Checking a proposed bound for the Majorana–Hubbard model on two fused pentagons

The γᵢ are Hermitian, with γᵢγⱼ + γⱼγᵢ = 2δᵢⱼ, and act on 16 states, of both fermion parities. A string is a Hermitian product such as iγ₁γ₂, and squares to 1. A bound on the lowest eigenvalue E₀ is claimed by adding the numbered lines. Is the proof sound, and is the claim true?
  (a) H = −iγ₁γ₂ − iγ₁γ₅ − iγ₁γ₈ + iγ₂γ₃ + iγ₃γ₄ − iγ₄γ₅ − iγ₅γ₆ + iγ₆γ₇ + iγ₇γ₈ − γ₃γ₄γ₅γ₆
    (1) −iγ₁γ₂ ≥ −1
    (2) iγ₂γ₃ + iγ₃γ₄ ≥ −√2, as these anticommute
    (3) −iγ₁γ₅ − iγ₄γ₅ − iγ₅γ₆ ≥ −1, as when one string is ±1 the rest have mean 0
    (4) −γ₃γ₄γ₅γ₆ + iγ₆γ₇ ≥ −1, as when one string is ±1 the rest have mean 0
    (5) −iγ₁γ₈ + iγ₇γ₈ ≥ −1, as when one string is ±1 the rest have mean 0
    Claim: E₀ ≥ −4 − √2
  (b) H = 2iγ₁γ₂ + iγ₁γ₅ + 2iγ₁γ₈ + iγ₂γ₃ + iγ₃γ₄ + 2iγ₄γ₅ + 2iγ₅γ₆ − 2iγ₆γ₇ − 2iγ₇γ₈ + 2γ₁γ₂γ₃γ₈ + 2γ₁γ₅γ₇γ₈ − 2γ₄γ₅γ₆γ₇
    (1) iγ₁γ₅ − 2iγ₇γ₈ + 2γ₁γ₅γ₇γ₈ ≥ −3, as the strings commute, and their product keeps the three terms from all being negative
    (2) 2iγ₁γ₂ + 2iγ₁γ₈ ≥ −2√2, as these anticommute
    (3) iγ₂γ₃ ≥ −1
    (4) iγ₃γ₄ + 2iγ₄γ₅ − 2γ₄γ₅γ₆γ₇ ≥ −3, as these anticommute
    (5) 2iγ₅γ₆ − 2iγ₆γ₇ ≥ −2√2, as these anticommute
    (6) 2γ₁γ₂γ₃γ₈ ≥ −2
    Claim: E₀ ≥ −9 − 4√2

Proved bounds are rounded outwards (lower ones down, upper ones up). Percentages come from the rounded numbers as printed.

(a) Line by line:
(1) (−iγ₁γ₂)² = 1, so the minimum is −1.
(2) (iγ₂γ₃ + iγ₃γ₄)² = 2, so the minimum is −√2.
(3) (−iγ₁γ₅ − iγ₄γ₅ − iγ₅γ₆)² = 3, so the minimum is −√3, not −1. It is reached where no one string is ±1.
(4) (−γ₃γ₄γ₅γ₆ + iγ₆γ₇)² = 2, so the minimum is −√2, not −1. It is reached where no one string is ±1.
(5) (−iγ₁γ₈ + iγ₇γ₈)² = 2, so the minimum is −√2, not −1. It is reached where no one string is ±1.
The left sides add up to H. With lines (3), (4) and (5) corrected, the argument proves only E₀ ≥ −1 − √2 − √3 − √2 − √2 = −1 − 3√2 − √3 ≥ −6.9747, against the claimed −4 − √2 ≈ −5.4142.

For an upper bound, start from the state with iγ₁γ₂ = iγ₄γ₅ = 1, iγ₃γ₆ = iγ₇γ₈ = −1. With c = cos θ and s = sin θ, U = exp(iθG/2) has U†PU = cP + i·sPG if P anticommutes with G. Apply U in turn for
  G = iγ₄γ₆, c₁ = 3/5, s₁ = −4/5
  G = iγ₂γ₈, c₂ = 15/17, s₂ = 8/17
  G = γ₃γ₄γ₅γ₇, c₃ = 15/17, s₃ = 8/17
  G = iγ₁γ₃, c₄ = 24/25, s₄ = 7/25
Only products of the fixed strings have nonzero means in the starting state, so ⟨iγ₁γ₂⟩ = c₂c₄ − c₁s₂s₃s₄ = 29256/36125, ⟨iγ₁γ₅⟩ = 0, ⟨iγ₁γ₈⟩ = s₂c₄ + c₁c₂s₃s₄ = 3768/7225, ⟨iγ₂γ₃⟩ = −c₁s₂s₃c₄ − c₂s₄ = −13533/36125, ⟨iγ₃γ₄⟩ = s₁c₄ = −96/125, ⟨iγ₄γ₅⟩ = c₁ = 3/5, ⟨iγ₅γ₆⟩ = −s₁c₃ = 12/17, ⟨iγ₆γ₇⟩ = −s₃ = −8/17, ⟨iγ₇γ₈⟩ = −c₂c₃ = −225/289, ⟨γ₃γ₄γ₅γ₆⟩ = c₃c₄ = 72/85. This gives ⟨H⟩ = −29256/36125 − 3768/7225 − 13533/36125 − 96/125 − 3/5 − 12/17 − 8/17 − 225/289 − 72/85 ≤ −5.8760. That is below the claimed bound, so the claim is false.

Hence −6.9747 ≤ E₀ ≤ −5.8760, a gap of 19% of the trial energy's depth below the spectrum's mean (at 0). Numerically (uncertified) E₀ ≈ −6.1109, so the lower bound has 79% of the slack.

(b) Line by line:
(1) (iγ₁γ₅)(−iγ₇γ₈) = γ₁γ₅γ₇γ₈, so when the first two terms are negative the third is positive. The cheapest term to give up leaves −3.
(2) (2iγ₁γ₂ + 2iγ₁γ₈)² = 8, so the minimum is −2√2.
(3) (iγ₂γ₃)² = 1, so the minimum is −1.
(4) iγ₄γ₅ and γ₄γ₅γ₆γ₇ commute, and leave the cross term 2(2iγ₄γ₅)(−2γ₄γ₅γ₆γ₇) = 8iγ₆γ₇. The square is 9 + 8iγ₆γ₇, so the minimum is −√17, not −3.
(5) (2iγ₅γ₆ − 2iγ₆γ₇)² = 8, so the minimum is −2√2.
(6) (2γ₁γ₂γ₃γ₈)² = 4, so the minimum is −2.
The left sides add up to H. With line (4) corrected, the argument proves only E₀ ≥ −3 − 2√2 − 1 − √17 − 2√2 − 2 = −6 − 4√2 − √17 ≥ −15.7800, against the claimed −9 − 4√2 ≈ −14.6569.

For an upper bound, start from the state with iγ₁γ₂ = iγ₄γ₅ = iγ₃γ₈ = −1, iγ₆γ₇ = 1. Apply U in turn for
  G = iγ₂γ₈, c₁ = 3/5, s₁ = 4/5
  G = iγ₅γ₇, c₂ = 15/17, s₂ = −8/17
  G = γ₁γ₂γ₃γ₇, c₃ = 24/25, s₃ = −7/25
  G = γ₁γ₅γ₆γ₈, c₄ = 24/25, s₄ = 7/25
Then ⟨iγ₁γ₂⟩ = −c₁c₄ = −72/125, ⟨iγ₁γ₅⟩ = 0, ⟨iγ₁γ₈⟩ = −s₁c₃ = −96/125, ⟨iγ₂γ₃⟩ = −s₁ = −4/5, ⟨iγ₃γ₄⟩ = −c₁s₂s₃ = −168/2125, ⟨iγ₄γ₅⟩ = −c₂c₄ = −72/85, ⟨iγ₅γ₆⟩ = s₂ = −8/17, ⟨iγ₆γ₇⟩ = c₂c₃c₄ = 1728/2125, ⟨iγ₇γ₈⟩ = −s₃c₄ = 168/625, ⟨γ₁γ₂γ₃γ₈⟩ = −c₃ = −24/25, ⟨γ₁γ₅γ₇γ₈⟩ = −c₂c₃s₄ = −504/2125, ⟨γ₄γ₅γ₆γ₇⟩ = c₃ = 24/25. This gives ⟨H⟩ = 2·(−72/125) + 2·(−96/125) − 4/5 − 168/2125 + 2·(−72/85) + 2·(−8/17) − 2·(1728/2125) − 2·(168/625) + 2·(−24/25) + 2·(−504/2125) − 2·(24/25) ≤ −12.6806. That does not contradict the claim.

On any set of mutually anticommuting strings P, Σ⟨P⟩² ≤ 1, because the operator Σ⟨P⟩P has the mean Σ⟨P⟩² and squares to that same number. These inequalities can be added with weights. The weighted sets
  1 × {iγ₁γ₂, iγ₂γ₃}
  1 × {iγ₂γ₃, iγ₃γ₄}
  2 × {iγ₃γ₄, γ₄γ₅γ₆γ₇}
  4 × {iγ₁γ₂, iγ₁γ₅, iγ₁γ₈}
  2 × {iγ₇γ₈, γ₄γ₅γ₆γ₇}
  4 × {iγ₇γ₈, γ₁γ₂γ₃γ₈}
  4 × {iγ₄γ₅, iγ₅γ₆, γ₁γ₅γ₇γ₈}
  4 × {iγ₅γ₆, iγ₆γ₇, γ₁γ₅γ₇γ₈}
add up to 5⟨iγ₁γ₂⟩² + 4⟨iγ₁γ₅⟩² + 4⟨iγ₁γ₈⟩² + 2⟨iγ₂γ₃⟩² + 3⟨iγ₃γ₄⟩² + 4⟨iγ₄γ₅⟩² + 8⟨iγ₅γ₆⟩² + 4⟨iγ₆γ₇⟩² + 6⟨iγ₇γ₈⟩² + 4⟨γ₁γ₂γ₃γ₈⟩² + 8⟨γ₁γ₅γ₇γ₈⟩² + 4⟨γ₄γ₅γ₆γ₇⟩² ≤ 22. By Cauchy–Schwarz, with each squared coupling divided by its coefficient in that sum,
  ⟨H⟩² ≤ 22·(4/5 + 1/4 + 4/4 + 1/2 + 1/3 + 4/4 + 4/8 + 4/4 + 4/6 + 4/4 + 4/8 + 4/4) = 1881/10,
so E₀ ≥ −13.7150. The claim is true, though its proof was not sound.

Hence −13.7150 ≤ E₀ ≤ −12.6806, a gap of 8.2% of the trial energy's depth below the spectrum's mean (at 0). Numerically E₀ ≈ −12.8407, so the lower bound has 85% of the slack.